Rydberg blockade on an 18-site patch of the kagome lattice, at detuning Δ = 6

18 atoms sit on a triangular grid of spacing 1 (dots are empty):
   1   2   .   .
 3   .   4   .
   5   6   7   8
 .   9   .  10
  11  12  13  14
15   .  16   .
  17  18   .   .
A radius of 1.3 blockades 26 pairs. No such pair may be doubly excited. In units of half the Rabi frequency, H = −Σ σˣᵢ − Δk on the allowed configurations, where k counts excited atoms and Δ = 6. Bound the lowest energy E₀.

Bounds, including those on Hψ/ψ, ⟨k⟩ and the cliques' levels, are rounded outwards (lower ones down, upper ones up). Widths come from the printed bounds.

Keeping the blockade only inside the cliques {1,2}, {3,5}, {4,6,7}, {8}, {9,11,12}, {10,13,14}, {15,17}, {16,18} enlarges the space, which can only lower the energy. Each clique is then a superatom whose drive grows as √size, with lowest level −(6 + √(36 + 4×3))/2 > −6.465, −(6 + √(36 + 4×2))/2 > −6.317 and −(6 + √(36 + 4×1))/2 > −6.163, so E₀ ≥ −3×6.465 − 4×6.317 − 6.163 = −50.826.

Off-diagonal elements are ≤ 0, so E₀ ≥ min Hψ/ψ for any ψ > 0 (Barta). The N(k) configurations with k excitations leave at most F(k) atoms free to be excited. Take ψ = 2.8ᵏ. Then Hψ/ψ (last column) is lowest for an excited set that leaves the most free:
k | N | such a set | its free atoms | F | −k/2.8 − 6k − 2.8F ≥
0 | 1 | {} | {1…18} | 18 | −50.4
1 | 18 | {1} | {4…18} | 15 | −48.36
2 | 127 | {2,3} | {6…18} | 13 | −49.12
3 | 450 | {1,4,5} | {8,10…18} | 10 | −47.08
4 | 851 | {1,4,5,8} | {11…18} | 8 | −47.83
5 | 841 | {1,4,5,8,14} | {11,12,15,16,17,18} | 6 | −48.59
6 | 397 | {1,4,5,8,11,14} | {16,17,18} | 3 | −46.55
7 | 76 | {1,4,5,8,11,14,16} | {17} | 1 | −47.3
8 | 4 | {1,4,5,8,11,14,16,17} | {} | 0 | −50.86
So this ψ gives E₀ ≥ −50.86. From above, ψ = 14ᵏ weights the rows by N×196ᵏ, mostly k = 7 (8.8%) and k = 8 (90.9%). The unrounded weights give ⟨k⟩ ≥ 7.907, so E₀ ≤ −(6 + 2/14)⟨k⟩ ≤ −48.57.

Now let ψ be any function of k. Barta gives E₀ ≥ −49.44 if every ratio r(k) = ψ(k+1)/ψ(k) has F(k)r(k) ≤ 49.44 − 6k − k/r(k−1). Rounding each down:
  r(0) = 49.44/18 → 2.746
  r(1) = (49.44 − 6 − 1/2.746)/15 → 2.871
  r(2) = (49.44 − 12 − 2/2.871)/13 → 2.826
  r(3) = (49.44 − 18 − 3/2.826)/10 → 3.037
  r(4) = (49.44 − 24 − 4/3.037)/8 → 3.015
  r(5) = (49.44 − 30 − 5/3.015)/6 → 2.963
  r(6) = (49.44 − 36 − 6/2.963)/3 → 3.805
  r(7) = (49.44 − 42 − 7/3.805)/1 → 5.6
and finally 49.44 − 48 − 8/5.6 ≈ 0.011 ≥ 0. This is a tridiagonal eigenproblem with squared off-diagonals (k+1)F(k) = 18, 30, 39, 40, 40, 36, 21, 8. Rayleigh's upper bound replaces F(k) by its mean (k+1)N(k+1)/N(k), giving 18, 2²×127/18 ≈ 28.2, 3²×450/127 ≈ 31.9, 4²×851/450 ≈ 30.3, 5²×841/851 ≈ 24.7, 6²×397/841 ≈ 17.0, 7²×76/397 ≈ 9.38, 8²×4/76 ≈ 3.37.

Or each excited atom brings its own factor:
atoms | neighbours | factor | true occupation ≈
1, 17 | 1: {2,3} | 3.13 | 0.49
2, 18 | 2: {1,4} | 3.14 | 0.49
3, 15 | 3: {1,5} | 3.14 | 0.49
8, 14 | 8: {7,10} | 5.63 | 0.97
4, 16 | 4: {2,6,7} | 3.13 | 0.49
5, 11 | 5: {3,6,9} | 3.13 | 0.49
6, 12 | 6: {4,5,7,9} | 3.11 | 0.49
7, 13 | 7: {4,6,8,10} | 0.47 | <0.0001
9 | 9: {5,6,11,12} | 0.37 | <0.0001
10 | 10: {7,8,13,14} | 0.16 | <0.0001
Of the 2765 configurations, none is worse than the first of these three:
  none excited, all free: −6×3.13 − 4×3.14 − 2×3.11 − 2×0.47 − 2×5.63 − 0.37 − 0.16 ≥ −50.290
  {8,14} excited, {1…6,9,11,12,15,16,17,18} free: −12 − 2/5.63 − 6×3.13 − 4×3.14 − 2×3.11 − 0.37 ≥ −50.286
  {2,3,6,8,12,14,15,18} excited, none free: −48 − 4/3.14 − 2/3.11 − 2/5.63 ≥ −50.273
So E₀ ≥ −50.290, against −50.86 with one factor.

Barta's and Rayleigh's bounds, each optimized separately, with parameters counted after symmetry and widths relative to the 1.3005 that driving provably gains below −48:
  ψ(k), from the two tridiagonal eigenvalues (8 parameters): [−49.4312, −48.5832], 65%
  a factor per excited atom (10 parameters, 0.1 s): [−50.2727, −49.2992], 75%
  × a function of k (17 parameters): [−49.4305, −49.2992], 10%
  × a factor per free atom (26 parameters, 0.6 s): [−49.3195, −49.2992], 1.6%
  × pair factors at distance 2 in the blockade graph (38 parameters, 0.9 s): [−49.3189, −49.2992], 1.5%
  eigenvector (all 2765 configurations): [−49.3006, −49.3005]

Eigenvectors also give E₀ ≥ −47.3545 at Δ = 5.75 and −51.2508 at 6.25. By concavity in Δ, the ground state's ⟨k⟩ lies between 4(49.3005 − 47.3545) = 7.784 and 4(51.2508 − 49.3005) = 7.8012. So a measurement finds one of the 4 maximum independent sets with probability ≥ ⟨k⟩ − 7 ≥ 0.784 (numerically 0.81).